A spin glass with local fields on the kagome lattice, repeating every 18 sites

The infinite kagome lattice consists of the integer points (x, y) with x and y not both even, with metric R² = x² + xy + y². Spins σ = ±1 have H = −Σ J σσ′ − Σ η σ, with bonds on the pairs at R² = 1. The couplings have periods (6,0) and (0,4). A cell's sites are a (1,0), b (3,0), c (5,0), d (0,1), e (1,1), f (2,1), g (3,1), h (4,1), i (5,1), j (1,2), k (3,2), l (5,2), m (0,3), n (1,3), o (2,3), p (3,3), q (4,3), r (5,3). Two letters name a bond, which may cross into the next cell. Unless listed, J = 1 and η = 0.

Sample 1: J = −1 on bf, cm, fg, jm, qr; η = −1 on d; η = 1 on g, i, k, q; η = −2 on m.
Sample 2: J = −1 on ae, ci, gh, lr; η = −1 on p; η = 1 on o; η = −2 on b, l; η = 2 on h, j, k.
Sample 3: J = −1 on bg, bp, bq, cm, cr, dl, ej, hi, ko, mn; η = −1 on c, h, l, p; η = 1 on r; η = −2 on b, d, o; η = 2 on m, n.
Sample 4: J = −1 on ad, an, bq, cr; η = 1 on b; η = −2 on n, q.

Bound each sample's ground-state energy per cell, E₀, over all configurations of the infinite lattice.

Per cell, E = −S + 2W, where S is the sum of the strengths |J| and |η|, and W is that sum over the broken (positive) terms. A loop with a negative product of J, or a path [a…b] with a negative product of J and its two end fields, must break one of these terms. If such loops and paths are weighted so that those through each term add to at most its strength, their total weight is at most W. Those tried here repeat no letter, paths have at most 6 terms, and loops must close in the infinite lattice.

Sample 1 has S = 43. Its shortest candidates have 3 terms ([di], cmr, jmn, lqr), and the best weights give W ≥ 4. Breaking cm, di, jm, lq in every cell would pay for these, but gives [dli] no break. Allowing up to 4, 5, 6 terms (6, 20, 64 candidates) gives 4, 5, 6.
The certificate puts weight 1 on cmr, lqr, [di], [gfjm], [konm], aefbpo. So E₀ ≥ −43 + 2·6 = −31.
Setting σ = −1 only on f, m breaks ef, fj, mn, mr, qr, d (a single letter is a field), so W = 6 and E₀ = −31. The shortest loops and paths proved 67% of W. A ground state can break terms with spare strength only at zero density, and here these are ad, an, bg, bq, ch, ci, de, dl, ej, gh, gk, hi, hk, il, jn, kp, pq, q.

Sample 2 has S = 48. Its shortest candidates have 3 terms ([kp], [op], ade, chi, ghk, lqr), and the best weights give W ≥ 5. Breaking ad, ch, gh, lq, p in every cell would pay for these, but gives [bfj] no break. Allowing up to 4, 5 terms (15, 40 candidates) gives 7, 8.
The certificate puts weight 1 on chi, ghk, lqr, [bfj], [bpk], [kop]; 1/2 on ade, [jedl], [jeao], [ldao]. So E₀ ≥ −48 + 2·8 = −32.
Setting σ = −1 only on b, d, e, f, g, i, l, p, q breaks ad, ej, fj, gk, hi, kp, op, qr, so W = 8 and E₀ = −32. The shortest loops and paths proved 63% of W. Strength is spare on an, bg, bq, cm, cr, di, ef, fg, il, jm, jn, mn, mr, no, pq, h, l.

Sample 3 has S = 51. Its shortest candidates have 3 terms ([bp], [dl], [lr], [mn], [no], bfg, chi, dil, efj, jmn, kop), and the best weights give W ≥ 9. Breaking bf, bp, ch, di, ef, ko, mn, no, l in every cell would pay for these, but gives [bgh] no break. Allowing up to 4, 5 terms (29, 68 candidates) gives 21/2, 11.
The certificate puts weight 1 on bfg, chi, dil, efj, jmn, [bp], [lr], [hko], [bqpo], [daon], [dean]. So E₀ ≥ −51 + 2·11 = −29.
Setting σ = +1 only on i, l, m, q, r breaks bg, bp, ci, di, ej, jm, ko, pq, l, n, so W = 11 and E₀ = −29. The shortest loops and paths proved 82% of W. Strength is spare on cm, cr, gh, gk, kp, lq, mr, qr, c, m.

Sample 4 has S = 41. Its shortest candidates have 3 terms (ade, ano, bpq, cmr), and the best weights give W ≥ 4. Breaking ad, an, bp, cm in every cell would pay for these, but gives [bfjn] no break. Allowing up to 4, 5 terms (5, 7 candidates) gives 4, 5.
The certificate puts weight 1 on ade, ano, bpq, cmr, [bfjn]. So E₀ ≥ −41 + 2·5 = −31.
Setting σ = −1 on the whole cell breaks ad, an, bq, cr, b, so W = 5 and E₀ = −31. The shortest loops and paths proved 80% of W. Strength is spare on bg, ch, ci, di, dl, ef, ej, fg, gh, gk, hi, hk, il, jm, ko, kp, lq, lr, mn, op, qr, n, q.

All this took 0.2 s, with the cell's loops and paths already listed.